Bosons at fillings 1/2, 2 and 20 of graphene's N = 1 Landau level, between two metal gates

Spinless bosons on the infinite plane are confined to graphene's N = 1 Landau level, with ν particles per flux quantum. Lengths are in magnetic lengths. Metal planes lie at distance 2 on both sides. The pair potential is v(r) = Σⱼ (−1)ʲ/√(r² + 16j²), summed over all integers j, with transform v̂(k) = 2π tanh(2k)/k. The level's form factor is F = 1 − (1/4)x, with x = k². We bound ε, the least interaction energy per particle less the uniform mean field, in this projected model.

Bounds are rounded outwards: lower ones and their terms down, and upper ones (the trial states' energies) up. Gaps and percentages come from the printed numbers.

The guiding centres Rⱼ have a structure factor s = ⟨|Σⱼ exp(ik·Rⱼ)|²⟩/N ≥ 0, averaged over angles and without the mean density's peak. Write x = k² and [f] = ∫s f exp(−x/2) dx. A particle has on average aₘ = 2ν − 2(−1)ᵐ + [Lₘ] ≥ 0 partners of relative angular momentum m, with Laguerre's Lₘ(x). The statistics make aₘ = 0 for odd m. With U = (1 − (1/4)x)² v̂/(4π), ε = ε₀ + [U]/2, where ε₀ = −½∫U exp(−x/2) dx = −0.2789, rounded down. Since s ≥ 0, any W ≤ U has [W] ≤ [U]. A certificate is a W whose moment the constraints bound from below. Interval arithmetic proves each inequality for all x > 0.

ν = 1/2.
W = 0.01087L₀ − 0.0022L₁ − 0.00593L₃ + 0.00213L₅ + 0.00153L₆ + 0.00073L₇ = 0.00713 − 0.00495x + 0.04179x²/2 − 0.07152x³/6 + 0.05915x⁴/24 − 0.02664x⁵/120 + 0.00664x⁶/720 − 0.00073x⁷/5040 ≤ U

x | 0.5 | 1 | 2 | 3.6 | 7 | 11.1 | 19
U | 0.4810 | 0.2711 | 0.0878 | 0.0026 | 0.1063 | 0.4728 | 1.613
W | 0.0085 | 0.0134 | 0.0184 | 0.0026 | 0.0598 | 0.4726 | 1.588

So [W] = 0.03534 − 0.01426ν + 0.01087a₀ + 0.00153a₆, and ε ≥ −0.2789 + 0.0141 = −0.2648.

ν = 2.
W = −0.0054L₁ − 0.0054L₃ + 0.0017L₅ + 0.0011L₆ + 0.0005L₇ = −0.0075 + 0.003x + 0.0278x²/2 − 0.0511x³/6 + 0.0425x⁴/24 − 0.0188x⁵/120 + 0.0046x⁶/720 − 0.0005x⁷/5040 ≤ U

x | 0.5 | 1 | 2 | 3.8 | 7 | 11.9 | 19.3
U | 0.4810 | 0.2711 | 0.0878 | 0.0006 | 0.1063 | 0.5654 | 1.665
W | −0.0035 | 0.0025 | 0.0097 | 0.0005 | 0.0620 | 0.5601 | 1.410

So [W] = 0.0194 + 0.015ν + 0.0011a₆, and ε ≥ −0.2789 + 0.0247 = −0.2542.

ν = 20.
W = −0.0036L₁ − 0.0044L₃ + 0.0009L₅ = −0.0071 + 0.0123x − 0.0042x²/2 − 0.0046x³/6 + 0.0045x⁴/24 − 0.0009x⁵/120 ≤ U

x | 0.5 | 1 | 2 | 3.9 | 7 | 10 | 13.6
U | 0.4810 | 0.2711 | 0.0878 | 0.0002 | 0.1063 | 0.3558 | 0.7809
W | −0.0016 | 0.0025 | 0.0057 | 0.0001 | 0.0373 | 0.2642 | 0.7682

So [W] = 0.0142 + 0.0142ν, and ε ≥ −0.2789 + 0.1491 = −0.1298.

From above, a condensate with one vortex in each cell of area 2π has ε = νΣU(G²) exp(−G²/2), over nonzero reciprocal vectors. The triangular lattice's first shells, of six each, have G² = 4π/√3 times 1, 3 and 4, where U = 0.1229, 2.114 and 3.632. The table sums all shells, unrounded, and its rectangular lattice is the best of 93 shapes tried. Laughlin's 1/p state has aₘ = 0 for m < p, so its energy is at most the largest that the constraints then allow.

State | ν = 1/2 | ν = 2 | ν = 20
triangular vortex lattice | 0.010 | 0.040 | 0.398
square vortex lattice | 0.009 | 0.033 | 0.323
rectangular vortex lattice, sides 1 : √2.75 | 0.005 | 0.017 | 0.170
Laughlin fluid | −0.062 (1/2) | – | –
domains of Laughlin's 1/2 and a vortex lattice | – | 0.204 (lattice at ν = 9/4) | –

Optimized lower bounds follow, first from the pair constraints up to a given m, and last with one group of them left out.

Constraints | ν = 1/2 | ν = 2 | ν = 20 | Time
s ≥ 0 alone | −0.279 | −0.279 | −0.279 | –
m ≤ 1 | −0.279 | −0.279 | −0.279 | 0.02 s
m ≤ 3 | −0.279 | −0.279 | −0.279 | 0.03 s
m ≤ 5 | −0.268 | −0.258 | −0.127 | 0.04 s
m ≤ 7 | −0.265 | −0.254 | −0.114 | 0.05 s
m ≤ 11 | −0.264 | −0.254 | −0.113 | 0.08 s
m ≤ 15 | −0.264 | −0.254 | −0.113 | 0.1 s
m ≤ 19 | −0.264 | −0.254 | −0.113 | 0.1 s
m ≤ 19 without the statistics' zeros | −0.278 | −0.279 | −0.279 | –
m ≤ 19 without aₘ ≥ 0 | −0.268 | −0.257 | −0.124 | –

With gaps relative to |ε₀|:
At ν = 1/2, −0.264 ≤ ε ≤ −0.062 (72%).
At ν = 2, −0.254 ≤ ε ≤ 0.017 (97%).
At ν = 20, −0.113 ≤ ε ≤ 0.170 (101%).

The first amplitudes at the relaxations' optima are uncertified, and 0 means under 0.0005.

m | 0 | 2 | 4 | 6
pseudopotential Vₘ | 0.416 | 0.133 | 0.0428 | 0.0198
ν = 1/2: aₘ with pair constraints | 0 | 1.58 | 5.18 | 0
ν = 2: aₘ with pair constraints | 3.90 | 7.35 | 15.67 | 0
in the best trial state | 5.26 | 7.56 | 13.33 | 1.35
ν = 20: aₘ with pair constraints | 51.42 | 73.84 | 141.99 | 0
in the best trial state | 52.64 | 75.57 | 133.31 | 13.46